Building a superpotential for a flat-bottomed well, one function at a time

In the continuum in three dimensions, H = −∇² + V(r) (ħ = 1, mass ½), with V(r) = −200e^(−r⁴). Bound the lowest level E with ℓ = 0 and with ℓ = 1 by factorizing H. Errors are relative to the binding energy.

Bounds are rounded outwards (lower ones down, upper ones up). Errors come from the printed numbers, unless stated otherwise.

For ℓ = 0 and any φ(r), let A = d/dr − 1/r + φ. On reduced radial functions H = A†A + L, where L = V + φ′ + 2φ/r − φ², so E ≥ inf L (Barta), as A†A ≥ 0. If the solution of Au = 0 has a finite norm and energy, it gives the upper bound ⟨L⟩. Maximizing inf L is a convex problem. Of 27 candidate terms, each step adds the one that does best and can be rounded and proved in interval arithmetic, with near ties going to the shorter formula. A few of the others, picked by rank, are compared with it, using unrounded and uncertified optima. The tables give each step's bounds, L at a few radii, and the time to round and prove the lower bound. Errors are measured from the middle of the node count's interval.

1. Alone, r/√(1 + r²) leaves an error of 2.4%. Using r/(1 + r²) instead would make it 1.3 times as large, and using r e^(−r²) instead would make it 1.4 times as large. With φ = 9r/√(1 + r²), L = 27/√(1 + r²) − 81r²/(1 + r²) − 9r²/(1 + r²)^(3/2) − 200e^(−r⁴) ≥ −182.5, tightest at r ≈ 0.43. Here u = r exp(−9√(1 + r²)).
2. Adding r e^(−4r²) removes 73% of the error. That gain would be 88% as large with r/√(0.25 + r²), under 1% with 1/√r and under 1% with a constant. With φ = 12r/√(1 + r²) − 5.1r e^(−4r²), L = 36/√(1 + r²) − 144r²/(1 + r²) − 12r²/(1 + r²)^(3/2) − 15.3e^(−4r²) + 40.8r²e^(−4r²) + 122.4r²e^(−4r²)/√(1 + r²) − 26.01r²e^(−8r²) − 200e^(−r⁴) ≥ −179.4, tightest at r ≈ 0 and 0.47. Here u = r exp(−12√(1 + r²) − 0.6375e^(−4r²)).
3. Adding r/(0.25 + r²) removes 52% of the error. That gain would be 86% as large with r/√(0.04 + r²), 59% with e^(−r) and 37% with 1/r. With φ = 9r/√(1 + r²) − 15r e^(−4r²) + 3.33r/(0.25 + r²), φ′ = 9/(1 + r²)^(3/2) + 15(8r² − 1)e^(−4r²) − 13.32(1 + 2r)(2r − 1)/(1 + 4r²)² and L ≥ −178.8, tightest at r ≈ 0.21 and 0.54.

A validated node count gives −178.2497 < E < −178.2496.
step | lower | error | upper | error | L(0.07) | L(0.21) | L(0.36) | L(0.53) | L(0.8) | time
1 | −182.5 | 2.4% | −177.0 | 0.70% | −173.5 | −177.0 | −181.5 | −180.5 | −146.1 | 20 ms
2 | −179.4 | 0.65% | −178.04 | 0.12% | −179.2 | −178.7 | −178.9 | −179.1 | −159.1 | 40 ms
3 | −178.8 | 0.31% | −178.172 | 0.044% | −178.23 | −178.79 | −178.39 | −178.75 | −165.2 | 60 ms

Refitting without one term multiplies the final unrounded error by 2.2 (r/√(1 + r²)), 3.2 (r e^(−4r²)) and 2.2 (r/(0.25 + r²)). At step 3 the dual optimum (uncertified), the lowest-energy distribution that these terms can't rule out, puts probabilities 0.53 and 0.47 at r ≈ 0.241 and 0.535. Its ⟨r⟩ ≈ 0.379 and ⟨V⟩ ≈ −192 compare with the true 0.372 and −192.

For ℓ = 1, L = V + φ′ + 4φ/r − φ².

1. Alone, r/(4 + r²) leaves an error of 2.8%. Using r e^(−0.25r²) instead would make it about the same, and using r e^(−0.5r) instead would make it 1.3 times as large. With φ = 41r/(4 + r²), L = 205/(4 + r²) − 1763r²/(4 + r²)² − 200e^(−r⁴) ≥ −164.1, tightest at r ≈ 0.51. Here u = r² (4 + r²)^(−41/2).
2. Adding r e^(−4r²) removes 62% of the error. That gain would be 99% as large with r/√(0.25 + r²). With φ = 49r/(4 + r²) − 4.5r e^(−4r²), L = 245/(4 + r²) − 2499r²/(4 + r²)² − 22.5e^(−4r²) + 36r²e^(−4r²) + 441r²e^(−4r²)/(4 + r²) − 20.25r²e^(−8r²) − 200e^(−r⁴) ≥ −161.3, tightest at r ≈ 0 and 0.55. Here u = r² (4 + r²)^(−49/2) exp(−0.5625e^(−4r²)).
3. Adding r e^(−5r) removes 57% of the error. That gain would be 92% as large with r/√(0.04 + r²). With φ = 52r/(4 + r²) − 8r e^(−4r²) + 7.7r e^(−5r), L = 260/(4 + r²) − 2808r²/(4 + r²)² + 38.5e^(−5r) − 38.5r e^(−5r) − 800.8r²e^(−5r)/(4 + r²) − 59.29r²e^(−10r) − 40e^(−4r²) + 64r²e^(−4r²) + 832r²e^(−4r²)/(4 + r²) + 123.2r²e^(−r(5 + 4r)) − 64r²e^(−8r²) − 200e^(−r⁴) ≥ −160.34, tightest at r ≈ 0.28 and 0.59.

A validated node count gives −159.6167 < E < −159.6166.
step | lower | error | upper | error | L(0.1) | L(0.32) | L(0.46) | L(0.62) | L(0.9) | time
1 | −164.1 | 2.8% | −158.75 | 0.54% | −150.0 | −158.7 | −163.6 | −161.0 | −122.9 | 20 ms
2 | −161.3 | 1.1% | −159.45 | 0.10% | −160.8 | −159.5 | −160.5 | −160.5 | −137.2 | 40 ms
3 | −160.34 | 0.45% | −159.556 | 0.038% | −153.00 | −160.23 | −159.87 | −160.24 | −143.6 | 70 ms

At step 3 the dual optimum (uncertified), the lowest-energy distribution that these terms can't rule out, puts probabilities 0.42 and 0.58 at r ≈ 0.308 and 0.594. Its ⟨r⟩ ≈ 0.474 and ⟨V⟩ ≈ −186 compare with the true 0.470 and −186.

These factorizations alone put the excitation energy between 17.8 and 19.3.